Classical Heisenberg spins on the three-layer fcc(111) film, with J₁, J₁′, J₁″, J₃ and J₃′

The infinite three-layer fcc(111) film consists of the integer points (x, y, z) with x − y ≡ z mod 3 and z = 0, 2 (type A) or 1 (type B), with metric R² = x² + xy + y² + 2z². Each site has a classical unit vector S in three dimensions, and H = Σ J Sᵢ·Sⱼ, counting each pair once, with couplings labelled by symmetry class.

class | R² | example | pairs per site
1 | 3 | (0,0,0) to (1,1,0), A–A | 2
1′ | 3 | (0,0,0) to (1,0,1), A–B | 2
1″ | 3 | (1,0,1) to (0,2,1), B–B | 1
3 | 9 | (0,0,0) to (2,1,1), A–B | 4
3′ | 9 | (0,0,0) to (3,0,0), A–A, Δz = 0 | 2

Bound the ground-state energy per site, E₀, for (J₁, J₁′, J₁″, J₃, J₃′) = (8, −6, 4, −4, 3), (8, 6, 7, −1, 2), (−12, −8, 11, 2, −1) and (20, 12, 18, −3, 4).

Decimal bounds are rounded outwards (lower ones down, upper ones up). Gaps come from the printed bounds.

The Luttinger–Tisza method relaxes |S| = 1 on every site to ⟨|S|²⟩ = 1 on average. The energy is then a quadratic form in Fourier modes, so E₀ ≥ min λ(k), where λ is the lowest eigenvalue of Λ = ½ Σ J e^(ik·r), summed over the separations r from one sublattice to another. Here k·r = ux + vy, and the sublattices are those of (0,0,0), (0,1,2) and (1,0,1). The nonzero upper entries are
Λ₁₁ = Λ₂₂ = J₁(cos(2u−v) + cos(u+v) + cos(u−2v)) + J₃′(cos 3u + cos(3u−3v) + cos 3v)
Λ₁₃ = (1/2)J₁′(e^(iu) + e^(−iv) + e^(i(−u+v))) + (1/2)J₃(e^(i(3u−v)) + e^(i(2u+v)) + e^(i(u−3v)) + e^(i(−u−2v)) + e^(i(−2u+3v)) + e^(i(−3u+2v)))
Λ₂₃ = (1/2)J₁′(e^(i(u−v)) + e^(iv) + e^(−iu)) + (1/2)J₃(e^(i(3u−2v)) + e^(i(2u−3v)) + e^(i(u+2v)) + e^(i(−u+3v)) + e^(i(−2u−v)) + e^(i(−3u+v)))
Λ₃₃ = J₁″(cos(2u−v) + cos(u+v) + cos(u−2v))

Symmetric points of the zone, with some exact eigenvalues, are:
k₁ = (0°, 0°): 3J₁ + 3J₃′, and two more
k₂ = (120°, 0°): −3J₁″/2, (6J₃′ − 3J₁)/2 (×2)
k₃ = (120°, 60°): −J₁ − J₃′, and two more

For (8, −6, 4, −4, 3), in terms of each class's mean C = ⟨Sᵢ·Sⱼ⟩, the energy per site is E = 16C₁ − 12C₁′ + 4C₁″ − 16C₃ + 6C₃′ ≥ −54. A squared sum of the spins a, b, c, … of a cluster is never negative, and averaging it over the cluster's symmetry images constrains these means. Brackets give the classes of its pairs. Elaborate squares can do better than simple ones, but are listed only where they match the best bound from λ.
On the tetrahedron a (0,0,0), b (0,3,0), c (1,0,1), d (−1,1,1) [ac, ad in class 1′; cd in 1″; bc, bd in 3; ab in 3′], ⟨|a + b − c − d|²⟩ = 4 − 4C₁′ + 2C₁″ − 4C₃ + 2C₃′, so L₁ = 2 − 2C₁′ + C₁″ − 2C₃ + C₃′ ≥ 0.
On the tetrahedron a (0,0,0), b (1,1,0), c (−1,2,0), d (0,−1,1) [ab, ac, bc in 1; ad in 1′; bd, cd in 3], ⟨|a + b + c − d|²⟩ = 4 + 6C₁ − 2C₁′ − 4C₃, so L₂ = 2 + 3C₁ − C₁′ − 2C₃ ≥ 0.
On the centred triangle a (0,0,0), b (3,0,0), c (1,1,0), d (0,3,0) [ac, bc, cd in 1; ab, ad, bd in 3′], ⟨|a + b + c + d|²⟩ = 4 + 6C₁ + 6C₃′, so L₃ = 2 + 3C₁ + 3C₃′ ≥ 0.
On the tetrahedron a (0,0,0), b (3,−1,1), c (1,0,1), d (2,1,1) [ac in 1′; bc, bd, cd in 1″; ab, ad in 3], ⟨|b + c + d − a|²⟩ = 4 − 2C₁′ + 6C₁″ − 4C₃, so L₄ = 2 − C₁′ + 3C₁″ − 2C₃ ≥ 0.
On the tetrahedron a (0,0,0), b (1,1,0), c (0,3,0), d (1,0,1) [ab, bc in 1; ad, bd in 1′; cd in 3; ac in 3′], ⟨|a + b + c − d|²⟩ = 4 + 4C₁ − 4C₁′ − 2C₃ + 2C₃′, so L₅ = 2 + 2C₁ − 2C₁′ − C₃ + C₃′ ≥ 0. So E + 18 = (13/4)L₁ + (17/4)L₂ + (3/4)L₃ + (1/4)L₄ + (1/2)L₅ ≥ 0.
In floating point, λ = −9, −6, −18 at the symmetric points. The least found is −18, at k₃.
Collinear spins at azimuth k·r + φ on the site at r (one φ for each sublattice), with k = (120°, 60°), φ = (0°, 120°, 60°), all at polar angle 90° (as whenever none is given), have C = (−1/3, 1/3, −1/3, 1/3, −1/3) and E = −18. So E₀ = −18. Relative to the size of the upper bound, the gaps were 200% (bonds) and 0 (squares).

For (8, 6, 7, −1, 2), E = 16C₁ + 12C₁′ + 7C₁″ − 4C₃ + 4C₃′ ≥ −43.
On the rhombus a (2,−1,0), b (0,0,0), c (3,0,0), d (1,1,0) [ab, ac, ad, bd, cd in 1; bc in 3′], ⟨|a + b + c + d|²⟩ = 4 + 10C₁ + 2C₃′, so L₆ = 2 + 5C₁ + C₃′ ≥ 0.
On the regular tetrahedron a (2,−1,0), b (0,0,0), c (1,1,0), d (1,0,1) [ab, ac, bc in 1; ad, bd, cd in 1′], ⟨|a + b + c + d|²⟩ = 4 + 6C₁ + 6C₁′, so L₇ = 2 + 3C₁ + 3C₁′ ≥ 0.
On the regular tetrahedron a (0,0,0), b (0,−1,1), c (1,0,1), d (−1,1,1) [ab, ac, ad in 1′; bc, bd, cd in 1″], ⟨|a + b + c + d|²⟩ = 4 + 6C₁′ + 6C₁″, so L₈ = 2 + 3C₁′ + 3C₁″ ≥ 0.
On (−2,1,0), (1,0,1), (0,2,1) [bc in 1″; ab, ac in 3], L₉ = ⟨|b + c − a|²⟩ = 3 + 2C₁″ − 4C₃ ≥ 0. So E + 46/3 = (11/12)L₃ + (5/4)L₆ + (7/3)L₇ + (5/3)L₈ + L₉ ≥ 0.
Here λ = 15.8953, −21/2, −11.7016 at the symmetric points. The least found is −12.5817, at k = (49.7°, −49.7°). A grid of N steps along each reciprocal period misses at most B(2π/N)²/8, where B sums bounds on Λ's second derivatives in those phases. With B = 208/3, the grids N = 8, 64, 8192 (refined only where needed, in interval arithmetic) have the least λ = −12.1789, −12.5757, −12.58168, and so prove E₀ ≥ −17.6, −12.660, −12.5817, in 0.1 s. The eigenvector there would need |S|² = (0.95, 0.95, 1.10) on the sublattices.
Lyons and Kaplan fix ⟨|S|²⟩ on each type of site, so a shift of Λ’s diagonal that sums to zero costs unit spins nothing. Adding −5/18 on A and 5/9 on B lifts the least λ to −12.5682, at k = (49.8°, −49.8°). With B = 208/3, the grid N = 8192 has the least λ = −12.5682, and so proves E₀ ≥ −12.5683, in 0.1 s.
Coplanar spins with k = (49.8°, −49.8°), φ = (0°, −7.4°, 176.3°) have C = (−0.240495, −0.385585, −0.240495, 0.189201, −0.413243) and E ≤ −12.5681. So −12.5683 ≤ E₀ ≤ −12.5681. The gaps were 242% (bonds), 22% (squares), 0.11% (Luttinger–Tisza) and 0.0016% (Lyons–Kaplan, all from the grid and rounding).

For (−12, −8, 11, 2, −1), E = −24C₁ − 16C₁′ + 11C₁″ + 8C₃ − 2C₃′ ≥ −61.
On a (0,0,0), b (1,1,0), c (1,0,1), d (2,1,1), e (0,2,1), f (0,1,2) [ab in 1; ac, bc, bd, be, cf, ef in 1′; cd, ce, de in 1″; ae, df in a further class 2, with R² = 6; ad in 3; af, bf in a further class 3″, with R² = 9], ⟨|a − b + c + d + e − f|²⟩ = 6 − 2C₁ − 8C₁′ + 6C₁″ + 2C₃, so L₁₀ = 3 − C₁ − 4C₁′ + 3C₁″ + C₃ ≥ 0.
On (1,0,1), (2,1,1), (0,2,1) [all pairs in class 1″], ⟨|a + b + c|²⟩ = 3 + 6C₁″, so L₁₁ = 1 + 2C₁″ ≥ 0.
On the sites of L₆, ⟨|a − b − c + d|²⟩ = 4 − 6C₁ + 2C₃′, so L₁₂ = 2 − 3C₁ + C₃′ ≥ 0.
On the sites of L₁, ⟨|b + c + d − a|²⟩ = 4 − 4C₁′ + 2C₁″ + 4C₃ − 2C₃′, so L₁₃ = 2 − 2C₁′ + C₁″ + 2C₃ − C₃′ ≥ 0. So E + 205/6 = (8/3)L₁₀ + (1/6)L₁₁ + (2/3)L₁₂ + (8/3)L₁₃ + (58/3)(1 − C₁) ≥ 0.
Here λ = −39.9865, −33/2, −11.3288 at the symmetric points. The least found is −39.9865, at k₁. That is weaker than the bound so far. The eigenvector at (0°, 0°) would need |S|² = (1.48, 1.48, 0.04) on the sublattices.
Adding 399/50 on A and −399/25 on B lifts the least λ to −32.4741, at k₁. With B = 92, the grid N = 8192 has the least λ = −32.4741, and so proves E₀ ≥ −32.4742.
Collinear spins with k = (0°, 0°), φ = (0°, 0°, 0°) have C = (1, 1, 1, 1, 1) and E = −23. Noncoplanar spins with k = (−120°, 0°), φ = (0°, 180°, 0°) and polar angles (0°, 0°, 76°) have C = (1, 0.24192, −0.41221, 0.24192, 1) and E ≤ −32.4696. So −32.4742 ≤ E₀ ≤ −32.4696. The gaps were 88% (bonds), 5.2% (squares) and 0.014% (Lyons–Kaplan).

For (20, 12, 18, −3, 4), E = 40C₁ + 24C₁′ + 18C₁″ − 12C₃ + 8C₃′ ≥ −102.
On a (2,−1,0), b (0,0,0), c (3,0,0), d (1,1,0), e (1,0,1), f (0,2,1) [ab, ac, ad, bd, cd in 1; ae, be, de, df in 1′; ef in 1″; bf, ce in 2; af, cf in 3; bc in 3′], ⟨|a + b + c + d + e − f|²⟩ = 6 + 10C₁ + 4C₁′ − 2C₁″ − 4C₃ + 2C₃′, so L₁₄ = 3 + 5C₁ + 2C₁′ − C₁″ − 2C₃ + C₃′ ≥ 0. So E + 246/7 = (12/7)L₄ + (26/7)L₆ + (40/7)L₈ + (30/7)L₁₄ ≥ 0.
Here λ = 47.4115, −27, −26.1962 at the symmetric points. The least found is −29.7795, at k = (91°, 0°). With B = 164, the grids N = 8, 64, 8192 have the least λ = −29.7671, −29.7671, −29.7795, and so prove E₀ ≥ −42.5, −29.97, −29.7796, in 0.1 s. The eigenvector there would need |S|² = (0.68, 0.68, 1.64) on the sublattices.
Adding −35/22 on A and 35/11 on B lifts the least λ to −29.0086, at k = (89.8°, 0°). With B = 164, the grid N = 8192 has the least λ = −29.0086, and so proves E₀ ≥ −29.0087, in 0.2 s. The eigenvector there would need |S|² = (0.833, 0.833, 1.334) on the sublattices.
Coplanar spins with k = (100.4°, 50.2°), φ = (0°, −10.2°, 174.9°) have C = (−0.247476, −0.348729, −0.247476, 0.246203, −0.408134) and E ≤ −28.9426. So −29.0087 ≤ E₀ ≤ −28.9426. The gaps were 252% (bonds), 21% (squares), 2.9% (Luttinger–Tisza) and 0.23% (Lyons–Kaplan).